Exactly solvable pieces for the SU(6) Heisenberg model on the J₁–J₂ square lattice, J = (1, 1/2)

SU(6) spins, each with six colours, sit on the infinite J₁–J₂ square lattice. Its 2D cell has one site (A), and A(1,0) is A shifted by (1,0) cells. Each cell's four bonds form two symmetry classes:
class 1, J₁ = 1: A–A(1,0), A–A(0,1) (first neighbours, making a connected net)
class 2, J₂ = 1/2: A–A(1,1), A–A(1,−1) (second neighbours, making separate nets)
H = Σ J Pᵢⱼ counts each bond once, and Pᵢⱼ swaps two sites' colours. Bound the ground-state energy per site, e.

Decimal bounds are rounded outwards (lower ones down, upper ones up). Gaps and percentages come from the printed numbers.

Let pₖ be the mean of ⟨P⟩ over class k. The classes have 2 and 2 bonds per site, so e = 2p₁ + p₂. An operator inequality on a small piece, averaged over its symmetry copies, constrains p₁ and p₂ in any state. Minimizing e under such constraints gives a lower bound. A piece's sites are numbered as listed. The sum C of all swaps within a set equals Σ (column − row) over the boxes of its Young diagram, which has at most six rows, and subsets' diagrams combine by the Littlewood–Richardson rule. Diagrams are given by row lengths, in the order of the C terms.

Single bonds allow −1 ≤ p₁, p₂ ≤ 1, so e ≥ −3, with the optimum p = (−1, −1).

Stars.
(a) On the eight-arm star {A, A(1,0), A(−1,0), A(0,1), A(0,−1), A(1,1), A(1,−1), A(−1,1), A(−1,−1)}, P₁₂+P₁₃+P₁₄+P₁₅+P₁₆+P₁₇+P₁₈+P₁₉ = C(1…9) − C(2…9) has minimum −5, at [2³,1³] [2³,1,1] (C = −15, −10), [3,2,1⁴] [3,2,1³] (C = −12, −7) and [4,1⁵] [4,1⁴] (C = −9, −4), and next −4. Its bonds 1–2, 1–3, 1–4, 1–5 (class 1) and 1–6, 1–7, 1–8, 1–9 (class 2) give 4p₁ + 4p₂ ≥ −5, which the last optimum's −8 violates.
By p₁ ≥ −1 and (a), e = p₁ + (1/4)(4p₁ + 4p₂) ≥ −1 − 5/4 = −9/4, now at p = (−1, −1/4).

Simplices gain nothing, as p = (−1, −1/4) still satisfies the one inequality kept for these pieces: 2p₁ + p₂ ≥ −3, from equal weights on the triangle {A, A(1,0), A(0,−1)}.

Complete multipartite pieces gain nothing, as p = (−1, −1/4) still satisfies all 4 inequalities kept for these pieces, which aren't listed here.

Pieces with weighted inner bonds.
(b) On the triangle {A, A(1,0), A(0,1)}, 2(P₁₂+P₁₃) − P₂₃ = 2C(1…3) − 3C(2,3) has minimum −3, at [1³] [1,1] (C = −3, −1) and [2,1] [2] (C = 0, 1), and next 3, for example at [2,1] [1,1] (C = 0, −1). Its bonds 1–2, 1–3 (class 1) and 2–3 (class 2), counted with their weights, give 4p₁ − p₂ ≥ −3, which the last optimum's −15/4 violates.
By (a) and (b), e = (3/10)(4p₁ + 4p₂) + (1/5)(4p₁ − p₂) ≥ −3/2 − 3/5 = −21/10, now at p = (−17/20, −2/5).

Trial states give upper bounds.
A group of n sites, antisymmetrized in n colours, has P = −1 inside. Between groups of n and m sites with s colours in common, ⟨P⟩ = s/(nm).
Colour {A, A(1,0), A(0,−1), A(1,−1)} with 1,2,3,4, {A(0,1), A(1,1), A(0,2), A(1,2)} with 2,4,5,6 and {A(0,3), A(1,3), A(0,4), A(1,4)} with 1,3,5,6, and repeat by (2,3) and (2,−3). Then p₁ = (12 × (−1) + 12 × 1/8)/24 = −7/16 and p₂ = (6 × (−1) + 18 × 1/8)/24 = −5/32, so e ≤ −33/32 = −1.03125.
Colour {A, A(1,0), A(−1,0), A(0,−1), A(1,−1), A(−1,−1)} with 1,2,3,4,5,6, and repeat by (2,−2) and (1,2). Then p₁ = (7 × (−1) + 5 × 1/6)/12 = −37/72 and p₂ = (4 × (−1) + 8 × 1/6)/12 = −2/9, so e ≤ −5/4 = −1.25.
Random colours have e = 1/2, and the second state gains 7/4 on that.

Each row keeps the pieces above it, except in the last column. Gaps run from the exact fractions above to the −5/4 of the second state, relative to that gain.
pieces added | inequalities kept for these pieces (the strongest for each left side) | e ≥ | gap | e ≥ from these and single bonds
single bonds | 4 | −3.0000 | 100% | −3.0000
stars | 7 | −2.2500 | 57% | −2.2500
simplices | 1 | −2.2500 | 57% | −3.0000
complete multipartite pieces | 4 | −2.2500 | 57% | −3.0000
pieces with weighted inner bonds | 62 | −2.1000 | 49% | −3.0000
Of the inequalities kept in all rows together, 71 aren't printed above, as no bound in the table needs them.

So −2.1000 ≤ e ≤ −1.2500. The second state leaves slack 37/18 in (a) and 7/6 in (b). Multiplied by 3/10 and 1/5, that is 73% and 27% of the gap of 17/20. With e ≤ −5/4, single bonds and the lettered inequalities force −0.850 ≤ p₁ ≤ −0.125; p₂ ≤ 0.167. Separable pairs have p₁ ≥ 0, so there are entangled bonds in class 1.

With unweighted pieces alone, the bound depends on the number of colours as follows:
colours | inequalities that decide | e ≥
2 | 2p₁ + p₂ ≥ 0 (triangle) | 0
3 | 4p₁ ≥ −2 (four-arm star); 4p₁ + 4p₂ ≥ −2 (eight-arm star) | −1
4 | 4p₁ ≥ −3 (four-arm star); 4p₁ + 4p₂ ≥ −3 (eight-arm star) | −3/2
5 | p₁ ≥ −1 (bond); 4p₁ + 4p₂ ≥ −4 (eight-arm star) | −2
6 | p₁ ≥ −1 (bond); 4p₁ + 4p₂ ≥ −5 (eight-arm star) | −9/4
8 | p₁ ≥ −1 (bond); 4p₁ + 4p₂ ≥ −7 (eight-arm star) | −11/4